Ising model on the Lieb lattice, with J₁, J₂, J₃″ and h

The infinite Lieb lattice consists of the integer points (x, y) with no odd coordinate (type A) or one (type B), with metric R² = x² + y². Each site has a spin σ = ±1, and H = Σ J σᵢσⱼ − Σ h σᵢ, counting each pair once, with couplings labelled by symmetry class.

class | R² | example | pairs per site
1 | 1 | (0,0) to (1,0), A–B | 4/3
2 | 2 | (1,0) to (0,1), B–B | 4/3
3″ | 4 | (0,1) to (2,1), B–B, no site at its midpoint | 2/3

Bound the ground-state energy per site, E₀, for (J₁, J₂, J₃″, h) = (3, 1, 1, 1), (−8, 3, 4, 4), (−4, 2, 3, 5), (4, 2, 1, 10), (−4, −1, 1, 1) and (−3, 3, −1, 1).

With spatial averages M = ⟨σ⟩ and C = ⟨σᵢσⱼ⟩, the energy per site is E = (4/3)J₁C₁ + (4/3)J₂C₂ + (2/3)J₃″C₃″ − (1/3)hM_A − (2/3)hM_B. An inequality that holds in every state of a small cluster can be averaged over all the cluster's symmetry images. That makes it a linear constraint on these moments in any configuration, periodic or not. Below, a, b, c, … are the values on a cluster's sites, in order, and brackets give the classes of their pairs. Each step adds a constraint that the last optimum violates, and minimizes E again. The steps were picked from a wider search, with the final certificate known.

For (3, 1, 1, 1), E = −(1/3)M_A − (2/3)M_B + 4C₁ + (4/3)C₂ + (2/3)C₃″. Term by term, E ≥ −7 at the moments (M_A, M_B, C₁, C₂, C₃″) = (1, 1, −1, −1, −1).
On the pair a (0,0), b (1,0) [types AB; in class 1], L₁ = ⟨(1−a)(1−b)⟩ = 1 − M_A − M_B + C₁ ≥ 0. It was −2 at the last optimum; now linear programming gives E ≥ −19/3 at (−1, 1, −1, −1, −1).
On (0,1), (2,1) [types BB; in class 3″], L₂ = ⟨(1−a)(1−b)⟩ = 1 − 2M_B + C₃″ ≥ 0. It was −2; now E ≥ −6 at (0, 0, −1, −1, −1).
On the right triangle a (0,0), b (1,0), c (0,1) [types ABB; ab, ac in class 1; bc in 2], ⟨(a+b+c)²⟩ = 3 + 4C₁ + 2C₂ ≥ 1, as the sum is odd, so L₃ = 1 + 2C₁ + C₂ ≥ 0. It was −2; now E ≥ −10/3 at (0, 0, −1, 1, −1).
On (1,0), (0,1), (2,1) [types BBB; ab, ac in 2; bc in 3″], (b+c−a)² ≥ 1 gives L₄ = 1 − 2C₂ + C₃″ ≥ 0. It was −2; now E ≥ −17/6 at (1/2, 0, −1/2, 0, −1).
The certificate is E + 17/6 = (1/3)L₁ + (1/6)L₂ + (11/6)L₃ + (1/4)L₄ + (1/4)(1 + C₃″), in which no term is negative. From above, a search of periodic cells suggests σ = −1 only at (0,0), (2,1), (1,2), (3,2), (2,3), with periods (4,0), (0,4) (12-site 2×2 cell). Per cell 12 of 16, 8 of 16 and 8 of 8 pairs are antiparallel, which matches the optimum, so E₀ = −17/6.
Relative to the ordering energy (a uniformly random configuration’s energy minus this one’s), 17/6, the gap went 147%, 124%, 112%, 18%, 0, and dropping one constraint reopens it to 5.9% (L₁), 12% (L₂), 112% (L₃) or 18% (L₄). For general couplings the multipliers are h/3 on L₁, h/6 on L₂, (4J₁ − h)/6 on L₃, (4J₁ − 8J₂ − h)/12 on L₄ and (8J₂ + 8J₃″ − 4J₁ − h)/12 on (1 + C₃″). Varying h alone, the proof holds for 0 ≤ h ≤ 4. Above 4 the structure is beaten by σ = −1 only where 2x + y ≡ 0 mod 4 (6-site cell), with moments (0, 1/2, −1/2, 0, 0).

For (−8, 3, 4, 4), E = −(4/3)M_A − (8/3)M_B − (32/3)C₁ + 4C₂ + (8/3)C₃″. With L₁ to L₄, E ≥ −56/3 at (1, 0, 1, −1, −1).
On the sites of L₁, L₅ = ⟨(1−a)(1+b)⟩ = 1 − M_A + M_B − C₁ ≥ 0. It was −1; now E ≥ −52/3 at (0, 0, 1, −1, −1).
On the sites of L₃, (b+c−a)² ≥ 1 gives L₆ = 1 − 2C₁ + C₂ ≥ 0. It was −2; now E ≥ −26/3 at (1/2, 0, 1/2, 0, −1).
The certificate is E + 26/3 = 2L₂ + (1/3)L₄ + (4/3)L₅ + (14/3)L₆ + (1/3)(1 + C₃″). Take σ = −1 only at (0,0), (1,0), (3,0), (0,1), (0,3), with periods (4,0), (0,4) (12-site 2×2 cell). Per cell 4 of 16, 8 of 16 and 8 of 8 pairs are antiparallel, which matches the optimum, so E₀ = −26/3.
Relative to the ordering energy, 26/3, the gap went 115%, 100%, 0, and dropping one constraint reopens it to 31% (L₂), 7.7% (L₄), 7.7% (L₅) or 100% (L₆). The simpler choice of σ = +1 everywhere has moments (1, 1, 1, 1, 1), so the certificate's nonzero term is 1 + C₃″ = 2, and it lies (1/3)·2 = 2/3 above the lower bound.

For (−4, 2, 3, 5), E = −(5/3)M_A − (10/3)M_B − (16/3)C₁ + (8/3)C₂ + 2C₃″. With L₁ to L₆, E ≥ −19/3 at (1, 0, 0, −1, −1).
On the sites of L₄, (a+b+c)² ≥ 1 gives L₇ = 1 + 2C₂ + C₃″ ≥ 0. It was −2; now E ≥ −55/9 at (1, 1/3, 1/3, −1/3, −1/3).
On the square a (1,0), b (0,1), c (2,1), d (1,2) [types BBBB; ab, ac, bd, cd in 2; ad, bc in 3″], ⟨(a+b+c+d−1)²⟩ = 5 − 8M_B + 8C₂ + 4C₃″ ≥ 1, so L₈ = 1 − 2M_B + 2C₂ + C₃″ ≥ 0. It was −2/3; now E ≥ −6 at (1, 1/2, 1/2, 0, 0).
The certificate is E + 6 = (11/6)L₂ + (2/3)L₅ + (7/3)L₆ + (1/6)L₈ + (1 − M_A). Take σ = −1 only at (1,0), with periods (2,2), (2,−2) (6-site √2×√2 cell). Per cell 2 of 8, 4 of 8 and 2 of 4 pairs are antiparallel, which matches the optimum, so E₀ = −6.
Relative to the ordering energy, 6, the gap went 5.6%, 1.9%, 0, and dropping one constraint reopens it to 21% (L₂), 5.6% (L₅), 39% (L₆) or 1.9% (L₈). As C₂ = −(1/2)L₂ + (1/2)L₈, any configuration within ε of E₀ has −(3/11)ε ≤ C₂ ≤ 3ε.

For (4, 2, 1, 10), E = −(10/3)M_A − (20/3)M_B + (16/3)C₁ + (8/3)C₂ + (2/3)C₃″. With L₁ to L₈, E ≥ −7 at (−1/2, 1, −1/2, 0, 1).
On (1,0), (0,1) [types BB; in class 2], L₉ = ⟨(1−a)(1−b)⟩ = 1 − 2M_B + C₂ ≥ 0. It was −1; now E ≥ −6 at (0, 1/2, −1/2, 0, 0).
The certificate is E + 6 = (10/3)L₁ + (1/3)L₂ + L₃ + (1/3)L₈ + L₉. Take σ = −1 only where 2x + y ≡ 0 mod 4 (6-site cell). Per cell 6 of 8, 4 of 8 and 2 of 4 pairs are antiparallel, which matches the optimum, so E₀ = −6.
Relative to the ordering energy, 6, the gap went 17%, 0, and dropping one constraint reopens it to 100% (L₁), 3.7% (L₂), 22% (L₃), 3.7% (L₈) or 17% (L₉). For general couplings the multipliers are h/3 on L₁, (J₁ − 2J₂ + J₃″)/3 on L₂, (4J₁ − h)/6 on L₃, (2J₂ + J₃″ − J₁)/3 on L₈ and (h − 4J₃″)/6 on L₉. Varying J₂ alone, the proof holds for 3/2 ≤ J₂ ≤ 5/2. Below 3/2 the structure is beaten by σ = −1 on type A and σ = +1 on type B, with moments (−1, 1, −1, 1, 1). Above 5/2 it is beaten by σ = −1 only where x ≡ 1 mod 2 (3-site cell), with moments (1, 0, 0, −1, 1).

For (−4, −1, 1, 1), E = −(1/3)M_A − (2/3)M_B − (16/3)C₁ − (4/3)C₂ + (2/3)C₃″. With L₁ to L₉, E ≥ −7 at (1, 1, 1, 1, 1).
The certificate is E + 7 = (1/3)L₂ + (1/3)L₄ + (1/3)(1 − M_A) + (16/3)(1 − C₁) + (2/3)(1 − C₂). Take σ = +1 everywhere. Per cell 0 of 4, 0 of 4 and 0 of 2 pairs are antiparallel, which matches the optimum, so E₀ = −7.
Relative to the ordering energy, 7, dropping one constraint reopens the gap to 4.8% (L₄). Dropping just L₂ costs nothing. As M_B = 1 − (1/2)L₂ + (1/2)L₄ − (1 − C₂), and M_B ≤ 1 always, any configuration within ε of E₀ has 1 − (3/2)ε ≤ M_B ≤ 1.

For (−3, 3, −1, 1), E = −(1/3)M_A − (2/3)M_B − 4C₁ + 4C₂ − (2/3)C₃″. With L₁ to L₉, E ≥ −5 at (1, 0, 0, −1, 1).
The certificate is E + 5 = 2L₆ + (1/3)L₉ + (1/3)(1 − M_A) + (5/3)(1 + C₂) + (2/3)(1 − C₃″). Take σ = −1 only where x ≡ 1 mod 2 (3-site cell). Per cell 2 of 4, 4 of 4 and 0 of 2 pairs are antiparallel, which matches the optimum, so E₀ = −5.
Relative to the ordering energy, 5, dropping one constraint reopens the gap to 73% (L₆). Dropping just L₉ costs nothing. For general couplings the multipliers are −2J₁/3 on L₆, h/3 on L₉, h/3 on (1 − M_A), (2J₁ + 4J₂ − h)/3 on (1 + C₂) and −2J₃″/3 on (1 − C₃″). Varying h alone, the proof holds for 0 ≤ h ≤ 6. Above 6 the structure is beaten by σ = +1 everywhere, with moments (1, 1, 1, 1, 1).

The searches whose results were kept took 0.3 s.